Which operators carry a lower bound: one N=N bond and one lone pair of cis-diazene with its N2–N3–H4 angle at 95°

cis-diazene (H₂N₂, SMILES [H]/N=N\[H], with its heavy atoms numbered from the left), with its N2–N3–H4 angle set to 95°. Bond lengths in Å: N2–N3 1.20. We keep 6 electrons in 5 localized RHF/cc-pVDZ orbitals, and freeze the other 10. Filled in the mean field: 1 = σ(N2–N3), 2 = sp(N3), 3 = π(N2–N3). Empty: 4 = π*(N2–N3), 5 = σ*(N2–N3).

Let a_p and b_p remove an up and a down electron from orbital p, and E_pq = a_p†a_q + b_p†b_q. Then H = Σ h_pq E_pq + ½ Σ (pq|rs) (E_pq E_rs − δ_qr E_ps) is defined by these rounded integrals, with h_pq = h_qp and (pq|rs) = (qp|rs) = (rs|pq). Any others are set to zero. That can drop small repulsion integrals. With that and the rounding, this H is only a model of the active space. Energies are in millihartree.
h11 = −4256, h22 = −3340, h33 = −3125, h44 = −2865, h55 = −2696, h12 = −172, h15 = 228, h25 = 112, h34 = 274
(11|11) = 900, (11|22) = 520, (11|33) = 611, (11|44) = 605, (11|55) = 790, (22|22) = 781, (22|33) = 471, (22|44) = 511, (22|55) = 545, (33|33) = 537, (33|44) = 548, (33|55) = 583, (44|44) = 589, (44|55) = 608, (55|55) = 762
(12|12) = 23, (13|13) = 71, (14|14) = 26, (15|15) = 180, (23|23) = 35, (24|24) = 54, (25|25) = 41, (34|34) = 170, (35|35) = 32, (45|45) = 43
(11|15) = 4, (11|25) = −59, (11|34) = 2, (22|12) = 27, (22|15) = −125, (22|25) = 26, (22|34) = −158, (33|12) = 5, (33|25) = −30, (44|12) = 3, (44|15) = 2, (44|25) = −23, (55|15) = −2, (55|25) = −39, (55|34) = −3
(12|15) = −25, (12|25) = −18, (12|34) = −19, (13|14) = 2, (13|23) = 19, (13|24) = −29, (13|45) = 49, (14|23) = −14, (14|24) = 10, (14|35) = 28, (15|25) = −17, (15|34) = 134, (23|24) = −42, (23|35) = −14, (23|45) = 12, (24|35) = 10, (24|45) = −20, (25|34) = −21

E₀ is the lowest energy of this finite-basis H for 6 electrons with total spin 0. ⟨H⟩ is linear in the moments γ_pq = ⟨E_pq⟩ and Γ(pq|rs) = ⟨E_pq E_rs⟩ − δ_qr γ_ps, the spin-free one- and two-electron reduced density matrices (RDMs). As H is real, we can take the state to be real, with γ_pq = γ_qp and Γ(pq|rs) = Γ(rs|pq) = Γ(qp|sr). Minimizing ⟨H⟩ over all values of the moments that meet a chosen set of necessary conditions is a semidefinite program, and gives a lower bound (the variational 2-RDM method, or bootstrap).

Our operators are the excitations E_pq, the triplet excitations M_pq = √6 b_p†a_q, the singlet pairs S_pq = b_q a_p + b_p a_q, the triplet pairs T_pq = √6 a_q a_p, the hole pairs S† and T†, and c_p = √2 a_p and c†. The square roots only clear fractions. Averaging a state over all directions of its spin leaves γ and Γ unchanged, so we always do so, for trial states too. Then γ and Γ determine the averages of our operators' products. Normal ordering gives
⟨M_pq†M_rs⟩ = 3δ_pr γ_qs − Γ(qp|rs) − 2Γ(qs|rp)
⟨S_pq†S_rs⟩ = Γ(pr|qs) + Γ(ps|qr)
⟨T_pq†T_rs⟩ = Γ(pr|qs) − Γ(ps|qr)
For holes, add 2δ_pq w_rs + 2δ_rs w_pq − δ_ps w_rq − δ_rq w_ps to each Γ(pq|rs), where w = δ − γ.

The N-representability conditions that we impose are:
- Sum rules, two for the number of electrons and one for the total spin: R = Σ γ_pp − 6, R_pq = Σ_r Γ(pq|rr) − 5γ_pq and V_pq = Σ_r Γ(pr|rq) + γ_pq are zero.
- Box bounds: 0 ≤ γ_pp ≤ 2, 0 ≤ Γ(pp|qq) ≤ 4, and any other γ is within ±1 and Γ within ±2.
- ⟨A†A⟩ ≥ 0 for each single operator A above.
- The square O†O has ⟨O†O⟩ ≥ 0 for every real combination O of the operators in a chosen basis, so that their moment matrix ⟨A†B⟩ is positive semidefinite. It has a block for each type of operator, and the constant 1 counts as type E. Complete blocks give the P (S, T), Q (S†, T†) and G (E, M) conditions.

This H is small enough to diagonalize, so we do that first. To make a trial state, we take the main kets of the exact lowest state, and optimize and round their amplitudes. This trial state, which we don't normalize, gives an upper bound. In its kets, pq creates the singlet pair a_p†b_q† + a_q†b_p†, and pp creates a_p†b_p†.
ψ = 500|11 22 33⟩ − 92|11 22 44⟩ − 27|22 33 55⟩ − 19|11 33 44⟩ − 16|15 22 34⟩ + 11|13 22 45⟩ + 9|22 44 55⟩ − 8|11 33 55⟩ − 7|11 22 55⟩ + 6|11 25 34⟩ − 5|22 33 44⟩ − 4|12 33 55⟩ − 3|11 24 35⟩
Its energy is U ≈ −13143.148, and its correlation energy, counted from its first ket, is 69. The orbitals hold 1.99, 2.00, 1.93, 0.08 and 0.02 electrons, each rounded separately. By the gap we mean U minus the lower bound, and by a gain or loss a rise or fall of the lower bound. We also use E₀ to judge our progress and decide when to stop.

We start with all 111 operators in the basis. The bound is then −13145.746, and the gap is 2.598. Adding the T1 and T2 conditions as well, ⟨O†O + OO†⟩ ≥ 0 for every cubic O, would leave 0.371. The question is which of our operators the bound needs, if we let the gap grow to a limit of about 12. Choices are made before rounding, and ties or very near ties are broken arbitrarily. Gains, losses and computed bounds follow from the rounded gaps, so a very small gain or loss shows as zero. Moments, matrix entries, weights and other diagnostics are each rounded from unrounded values, so they can disagree in the last digits, or show as zero when small. Numbers are computed in floating point unless they are called proved. Proved bounds are rounded outwards, and the windows between them come from the printed numbers, as do percentages. By the minimizer we mean the optimal moments, taken near their analytic centre if they aren't unique.

Leaving aside the smallest blocks:
block | operators | gap without it | gap with no other block
E | 26 | 121.6 | 52.1
M | 25 | 4.75 | 214.7
S | 15 | 3.77 | 3063
S† | 15 | 7.69 | 2501
T | 10 | 2.598 | 6726
T† | 10 | 3.41 | 6466

The dual solution is a certificate: it writes ⟨H⟩ as the bound plus nonnegative terms, such as weighted squares. A term's slack is its value in ψ, so the slacks add up to the gap and show where the bound, or ψ, falls short. In a tight certificate, an operator's square can therefore have a large weight only if the operator nearly annihilates ψ. A certificate's split into squares isn't unique, so squares that we quote in different places can come from different splits.

These are some of the certificate's main squares:
weight | operator | slack
670 | E15 + 0.25 E34 + 0.16 E44 − 0.52 + … | 0.45
200 | E45 + 0.47 E31 + 0.18 E23 − 0.17 E13 + … | 0.24
196 | S22† + 0.27 S12† + 0.16 S25† − 0.12 S34† + … | 0.14
191 | E34 + 0.2 E43 + 0.16 E11 − 0.34 + … | 0.49
95 | S55 + 0.24 S44 + 0.06 S11 + 0.05 S33 + … | 0.10
77 | M55 + 0.99 M11 + 0.86 M33 + 0.78 M44 + … | 0.16
70 | E13 + 0.65 E23 + 0.45 E54 − 0.39 E24 + … | 0.12
69 | S11† + 0.35 S33† − 0.14 S25† + 0.07 S44† + … | 0.03
27 | M15 + 0.78 M34 − 0.18 M43 + 0.12 M33 + … | 0.04
Since E15 puts an electron into the nearly full σ(N2–N3), it nearly annihilates ψ, and its square averages to only 0.020 there.
Since E45 takes an electron from the nearly empty σ*(N2–N3), it nearly annihilates ψ, and its square averages to only 0.018 there.
To see why E34 and E43 go together, note that E34|11 22 44⟩ = E43|11 22 33⟩. These kets have amplitudes −92 and 500 in ψ, so they cancel in E34 + 0.18 E43. Its square averages to 0.017 in ψ, against 0.081 for E34 alone.

Losses from leaving out sum rules instead: the R_pp → 0.000; the other R_pq → 0.000; the spin rules → 0.65; all but R → 1.05.

We first remove the whole of blocks T, c and c†, which leaves a gap of 2.598. We then try removing each operator in turn, and drop E22, M13, M14, M21, M22, M23, M24, M25, M31, M32, M35, M41, M42, M45, M52, M53, M54, S13, S14, S15, S23, S24, S25, S34, S35, S45, S14†, T12†, T25† and T35†, which add little. That leaves a gap of 2.637. From here we remove one operator at a time. Removing an operator is like adding an infinite ε to its diagonal entry in the moment matrix. As ε grows, the bound falls at the rate Z, the operator's diagonal entry in the certificate's Gram matrix. But Z shrinks as other operators take over, at first over the range r = −Z/(dZ/dε). So Zr is a rough guide to the loss. It is usually too low, and far too low if the others can't take over fully. One extra solve gives Z and r for every operator, from the interior-point solver's Hessian on the central path at a barrier weight of gap/200. The first time, we try every removal by solving again. After that we try the four with the least Zr, five at random, and those that lost least when last tried. We take the one that loses least, and the tables show it with a random sample of the others that we tried.

Next we remove these, with the gap after each: T13† → 2.653; E41 → 2.675; S15† → 2.713.

With 58 operators left, the gap is 2.713. We try 11 removals, and show 6.
operator | Z | r | Zr | loss
E21 | 17 | 0.0055 | 0.094 | 0.104
E35 | 196 | 0.020 | 3.9 | 3.64
E51 | 5.7 | 1.9 | 11 | 21.11
S12 | 0.048 | 1.5 | 0.072 | 0.136
T14† | 2.6 | 0.024 | 0.062 | 0.045
T45† | 0.023 | 2.6 | 0.060 | 0.053
We remove T14†, which puts a triplet pair into σ(N2–N3) and π*(N2–N3). That makes the constant matter more: its loss rises from 0.80 to 1.13.
The new minimizer has γ44 = 0.084 (0.078 in ψ). For A = T24† and B = T14†,
⟨A†A⟩ = 6 − 3γ22 − 3γ44 + Γ(22|44) − Γ(24|42) = 0.0013
⟨A†B⟩ = −3γ12 + Γ(12|44) − Γ(14|42) = −0.0096, ⟨B†B⟩ = 6 − 3γ11 − 3γ44 + Γ(11|44) − Γ(14|41) = 0.034
So O = A + 0.3B has ⟨O†O⟩ = −0.0014, against 0.0015 in ψ.

Next we remove these, with the gap after each: T24† → 2.779; T23† → 2.790; T45† → 2.790; E53 → 2.899.

With 53 operators left, the gap is 2.899. We try 12 removals, and show 7.
operator | Z | r | Zr | loss
E24 | 16 | 0.0072 | 0.12 | 2.24
M11 | 67 | 0.0068 | 0.46 | 0.42
M12 | 6.4 | 0.029 | 0.19 | 0.37
M33 | 48 | 0.0087 | 0.42 | 0.44
M55 | 71 | 0.0066 | 0.47 | 0.44
S12 | 0.045 | 1.5 | 0.068 | 0.11
S23† | 38 | 0.0050 | 0.19 | 0.27
We remove S12, which takes a singlet pair from σ(N2–N3) and sp(N3).

Next we remove these, with the gap after each: E21 → 3.28; E32 → 3.58; S35† → 3.81.

With 49 operators left, the gap is 3.81. We try 13 removals, and show 5.
operator | Z | r | Zr | loss
E12 | 8.2 | 0.020 | 0.16 | 72.7
M11 | 88 | 0.015 | 1.3 | 1.07
S23† | 38 | 0.0084 | 0.32 | 0.20
S33† | 13 | 0.013 | 0.17 | 48.8
S34† | 12 | 0.014 | 0.17 | 72.1
We remove S23†, which puts a singlet pair into sp(N3) and π(N2–N3). That makes the constant matter more: its loss rises from 2.56 to 25.07.
The new minimizer has Γ(22|33) = 3.821 (3.842 in ψ) and γ44 = 0.088 (0.078 in ψ). For A = S24† and B = S23†,
⟨A†A⟩ = 2 − γ22 − γ44 + Γ(22|44) + Γ(24|42) = 0.000
⟨A†B⟩ = −γ34 + Γ(22|34) + Γ(23|42) = 0.0053, ⟨B†B⟩ = 2 − γ22 − γ33 + Γ(22|33) + Γ(23|32) = 0.001
So O = A − 0.9B has ⟨O†O⟩ = −0.0087, against 0.0018 in ψ.

With 48 operators left, the gap is 4.01. We try 16 removals, and show 8.
operator | Z | r | Zr | loss
E13 | 61 | 0.012 | 0.73 | 1.68
E33 | 42 | 0.032 | 1.3 | 13.36
E43 | 19 | 4.0 | 76 | 102.9
S22 | 0.15 | 2.6 | 0.39 | 0.68
S24† | 17 | 0.0080 | 0.14 | 3.27
S25† | 27 | 0.013 | 0.35 | 4.76
S33† | 8.0 | 0.027 | 0.22 | 49.0
S45† | 0.36 | 0.80 | 0.29 | 0.46
We remove S45†, which puts a singlet pair into π*(N2–N3) and σ*(N2–N3).
The new minimizer has Γ(11|33) = 3.802 (3.830 in ψ). For A = S13† and B = S45†,
⟨A†A⟩ = 2 − γ11 − γ33 + Γ(11|33) + Γ(13|31) = 0.001
⟨A†B⟩ = Γ(14|35) + Γ(15|34) = −0.18, ⟨B†B⟩ = 2 − γ44 − γ55 + Γ(44|55) + Γ(45|54) = 1.90
So O = A + 0.1B has ⟨O†O⟩ = −0.016, against 0.0013 in ψ.

Next we remove S22, which leaves a gap of 5.15.

With 46 operators left, the gap is 5.15. We try 14 removals, and show 8.
operator | Z | r | Zr | loss
E11 | 137 | 0.011 | 1.5 | 169.9
E42 | 0.56 | 4.5 | 2.5 | 39.2
E51 | 5.6 | 1.9 | 11 | 21.79
M12 | 14 | 0.042 | 0.59 | 0.94
M44 | 67 | 0.027 | 1.8 | 1.72
S33 | 0.49 | 4.3 | 2.1 | 3.63
S12† | 39 | 0.0079 | 0.31 | 58.1
S34† | 18 | 0.015 | 0.27 | 73.3
We remove M12, which moves an electron from sp(N3) to σ(N2–N3) and flips its spin. That makes the constant matter more: its loss rises from 28.2 to 38.1.
The new minimizer has γ12 = 0.012 (0.003 in ψ; coefficient −344 in ⟨H⟩) and Γ(13|31) = −1.897 (−1.908 in ψ; coefficient 71 in ⟨H⟩). For A = M11, B = M12, C = M33 and D = M55,
⟨A†A⟩ = 3γ11 − 3Γ(11|11) = 0.020
⟨A†B⟩ = 3γ12 − 3Γ(11|12) = 0.0148, ⟨B†B⟩ = 3γ22 − 2Γ(11|22) − Γ(12|21) = 0.038
⟨A†C⟩ = −Γ(11|33) − 2Γ(13|31) = −0.010, ⟨B†C⟩ = −Γ(12|33) − 2Γ(13|32) = 0.008, ⟨C†C⟩ = 3γ33 − 3Γ(33|33) = 0.018
⟨A†D⟩ = −Γ(11|55) − 2Γ(15|51) = −0.018, ⟨B†D⟩ = −Γ(12|55) − 2Γ(15|52) = 0.015, ⟨C†D⟩ = −Γ(33|55) − 2Γ(35|53) = 0.001, ⟨D†D⟩ = 3γ55 − 3Γ(55|55) = 0.037
So O = A − 0.7B + 0.6C + 0.6D has ⟨O†O⟩ = −0.015, against 0.023 in ψ.

With 45 operators left, the gap is 6.09. We try 12 removals, and show 6.
operator | Z | r | Zr | loss
E44 | 57 | 0.037 | 2.1 | 22.85
E55 | 121 | 0.022 | 2.7 | 135.2
M11 | 37 | 0.0085 | 0.31 | 0.37
S11 | 0.39 | 2.1 | 0.82 | 1.52
S24† | 24 | 0.015 | 0.36 | 4.25
T15† | 144 | 0.015 | 2.2 | 1.24
We remove M11, which flips the spin in σ(N2–N3). That makes the constant matter more: its loss rises from 38.1 to 71.8.
The new minimizer has Γ(13|31) = −1.895 (−1.908 in ψ; coefficient 71 in ⟨H⟩) and Γ(11|44) = 0.160 (0.145 in ψ). For A = M11, B = M33, C = M55 and D = M44,
⟨A†A⟩ = 3γ11 − 3Γ(11|11) = 0.0263
⟨A†B⟩ = −Γ(11|33) − 2Γ(13|31) = −0.0160, ⟨B†B⟩ = 3γ33 − 3Γ(33|33) = 0.0287
⟨A†C⟩ = −Γ(11|55) − 2Γ(15|51) = −0.0200, ⟨B†C⟩ = −Γ(33|55) − 2Γ(35|53) = 0.0051, ⟨C†C⟩ = 3γ55 − 3Γ(55|55) = 0.0405
⟨A†D⟩ = −Γ(11|44) − 2Γ(14|41) = 0.0010, ⟨B†D⟩ = −Γ(33|44) − 2Γ(34|43) = −0.0190, ⟨C†D⟩ = −Γ(44|55) − 2Γ(45|54) = −0.0261, ⟨D†D⟩ = 3γ44 − 3Γ(44|44) = 0.0544
So O = A + 0.8B + 0.8C + 0.6D has ⟨O†O⟩ = −0.0030, against 0.0033 in ψ.

With 44 operators left, the gap is 6.46. We try 10 removals, and show 8.
operator | Z | r | Zr | loss
E24 | 70 | 0.027 | 1.9 | 33.1
E35 | 206 | 0.049 | 10 | 42.6
M33 | 6.0 | 0.035 | 0.21 | 0.29
M55 | 3.4 | 0.025 | 0.085 | 0.09
S12† | 46 | 0.0069 | 0.32 | 57.6
S24† | 23 | 0.018 | 0.41 | 4.13
S33† | 9.2 | 0.048 | 0.44 | 72.7
T34† | 26 | 0.027 | 0.70 | 1.37
We remove M55, which flips the spin in σ*(N2–N3). That makes E33 matter more: its loss rises from 16.36 to 24.0.

With 43 operators left, the gap is 6.55. We try 11 removals, and show 5.
operator | Z | r | Zr | loss
E11 | 149 | 0.015 | 2.2 | 647
E52 | 1.1 | 2.1 | 2.3 | 4.84
M33 | 4.0 | 0.040 | 0.16 | 0.21
S22† | 113 | 0.076 | 8.6 | 136.6
T15† | 148 | 0.017 | 2.5 | 1.38
We remove M33, which flips the spin in π(N2–N3). That makes the constant matter more: its loss rises from 83.0 to 245.7.

With 42 operators left, the gap is 6.76. We try 9 removals, and show 7.
operator | Z | r | Zr | loss
E14 | 65 | 0.044 | 2.9 | 17.89
E25 | 201 | 0.040 | 8.0 | 140.8
E52 | 1.2 | 2.2 | 2.6 | 5.03
M44 | 2.2 | 0.068 | 0.15 | 0.37
S25† | 33 | 0.011 | 0.36 | 7.82
T15† | 153 | 0.016 | 2.4 | 1.44
T34† | 26 | 0.028 | 0.73 | 1.44
We remove M44, which flips the spin in π*(N2–N3).
The new minimizer has Γ(34|44) = −0.018 (0.000 in ψ; coefficient 0 in ⟨H⟩) and Γ(33|44) = 0.038 (0.015 in ψ). For A = M34, B = M44 and C = M43,
⟨A†A⟩ = 3γ44 − 2Γ(33|44) − Γ(34|43) = 0.205
⟨A†B⟩ = −3Γ(34|44) = 0.053, ⟨B†B⟩ = 3γ44 − 3Γ(44|44) = 0.050
⟨A†C⟩ = −3Γ(34|34) = 1.014, ⟨B†C⟩ = 3γ34 − 3Γ(34|44) = 0.023, ⟨C†C⟩ = 3γ33 − 2Γ(33|44) − Γ(34|43) = 5.69
So O = A − 0.8B − 0.2C has ⟨O†O⟩ = −0.018, against 0.023 in ψ.

With 41 operators left, the gap is 7.13. We try 12 removals, and show 7.
operator | Z | r | Zr | loss
E25 | 201 | 0.048 | 10 | 141.9
E33 | 85 | 0.053 | 4.5 | 82.3
S11 | 0.39 | 2.1 | 0.82 | 1.57
S13† | 12 | 0.023 | 0.28 | 3.99
S55† | 0.56 | 2.5 | 1.4 | 2.60
T15† | 148 | 0.014 | 2.1 | 1.35
T34† | 28 | 0.027 | 0.76 | 1.35
We remove T15†, which puts a triplet pair into σ(N2–N3) and σ*(N2–N3).
The new minimizer has Γ(13|54) = −0.017 (−0.003 in ψ; coefficient 98 in ⟨H⟩) and γ44 = 0.087 (0.078 in ψ). For A = T15† and B = T34†,
⟨A†A⟩ = 6 − 3γ11 − 3γ55 + Γ(11|55) − Γ(15|51) = 0
⟨A†B⟩ = Γ(13|54) − Γ(14|53) = −0.017, ⟨B†B⟩ = 6 − 3γ33 − 3γ44 + Γ(33|44) − Γ(34|43) = 0.005
So O = A + 0.9B has ⟨O†O⟩ = −0.027, against 0.0012 in ψ.

Next we remove these, with the gap after each: T34† → 8.48; S44 → 9.21.

With 38 operators left, the gap is 9.21. We try 11 removals, and show 8.
operator | Z | r | Zr | loss
E54 | 10 | 0.033 | 0.33 | 108.3
S11 | 0.36 | 2.2 | 0.79 | 1.52
S33 | 0.41 | 6.8 | 2.8 | 2.34
S55 | 88 | 0.056 | 4.9 | 2.34
S11† | 63 | 0.072 | 4.5 | 107.0
S13† | 13 | 0.028 | 0.36 | 4.63
S33† | 12 | 0.020 | 0.24 | 73.0
S55† | 0.70 | 2.5 | 1.8 | 3.15
We remove S11, which takes a singlet pair from σ(N2–N3).
The new minimizer has Γ(35|35) = −0.139 (−0.03 in ψ; coefficient 32 in ⟨H⟩), Γ(11|11) = 1.97, Γ(13|13) = 0.03, Γ(15|15) = −0.138, Γ(33|33) = 1.91 and Γ(55|55) = 0.010. For O = S55 + 0.1 S33 + 0.07 S11,
⟨O†O⟩ = 2Γ(55|55) + 0.02Γ(33|33) + 0.0098Γ(11|11) + 0.4Γ(35|35) + 0.28Γ(15|15) + 0.028Γ(13|13) = 0.0200 + 0.0382 + 0.0193 − 0.0556 − 0.0386 + 0.0008 = −0.0159, against 0.031 in ψ.

With 37 operators left, the gap is 10.73. We try 11 removals, and show 9.
operator | Z | r | Zr | loss
1 | 1654 | 0.0030 | 5.0 | 275.6
E11 | 169 | 0.017 | 2.9 | 652
M43 | 1.3 | 4.5 | 5.9 | 30.5
S33 | 0.34 | 3.2 | 1.1 | 0.82
S55 | 49 | 0.027 | 1.3 | 0.82
S13† | 15 | 0.021 | 0.32 | 4.30
S24† | 23 | 0.016 | 0.37 | 4.30
S25† | 28 | 0.017 | 0.48 | 8.12
S55† | 1.0 | 2.5 | 2.5 | 4.35
We remove S33, which takes a singlet pair from π(N2–N3).
The new minimizer has Γ(35|35) = −0.22 (−0.03 in ψ; coefficient 32 in ⟨H⟩), Γ(33|33) = 1.91 and Γ(55|55) = 0.007. For O = S55 + 0.1 S33,
⟨O†O⟩ = 2Γ(55|55) + 0.02Γ(33|33) + 0.4Γ(35|35) = 0.014 + 0.038 − 0.088 = −0.036, against 0.042 in ψ.

Next we remove S55, which leaves a gap of 11.55.

Every removal that we try now would take the gap past our limit, so we stop. A check of all the removals shows that the cheapest, of E31, would raise it to 14.88. We end with these 35 operators, for which the bound is −13154.70 and the gap is 11.55:
Block E: all but E21, E22, E32, E41 and E53
Block M: M15, M34, M43, M51
Block S†: all but S14†, S15†, S23†, S35† and S45†

Losses don't add. Two operators that can stand in for each other lose more together than the sum, and two that need each other lose less. We try a random 40 of the 430 pairs that share an orbital or a block. These are the three that lose most relative to the sum, the two that lose least, and three more at random:
A | B | without A | without B | without both
E12 | S22† | 212.4 | 134.4 | 739
E23 | E24 | 82.3 | 44.0 | 136.2
E23 | E44 | 82.3 | 126.9 | 527
E23 | M43 | 82.3 | 33.0 | 104.9
E31 | E54 | 3.33 | 109.1 | 123.7
E33 | S34† | 77.8 | 70.6 | 410
E42 | E44 | 40.5 | 126.9 | 180.0
E43 | E44 | 135.8 | 126.9 | 246.3

The sum-of-squares certificate for the conditions that we chose, rounded to rational numbers and verified in exact arithmetic, proves E₀ ≥ −13154.70. These are some of its main squares:
weight | operator | slack
620 | E15 + 0.26 E34 + 0.14 E43 − 0.52 + … | 0.9
204 | E55 + 0.89 E11 + 0.52 E34 − 2.18 + … | 0.7
198 | E13 + 0.33 E54 + 0.29 E45 + 0.27 E23 + … | 1.2
140 | M15 + 0.26 M34 − 0.08 M43 − 0.07 M51 | 0.3
120 | E34 + 0.59 E44 + 0.56 E33 − 1.32 + … | 0.7
52 | S33† + 0.53 S11† + 0.2 S44† + 0.14 S55† + … | 2.1
Note that E15|15 22 34⟩ = 2 E43|11 22 33⟩ and E15|13 22 45⟩ = −E43|11 22 33⟩. In ψ, |15 22 34⟩, |13 22 45⟩ and |11 22 33⟩ have amplitudes −16, 11 and 500, so they cancel in E15 + 0.086 E43. Its square averages to 0.0060 in ψ, against 0.020 for E15 alone.

With the trial state, we have proved −13154.70 ≤ E₀ ≤ −13143.14, a window of 11.56, or 17% of ψ's correlation energy. Our earlier diagonalization gave E₀ ≈ −13143.49, so the lower bound is off by 11.21 and the upper by 0.35.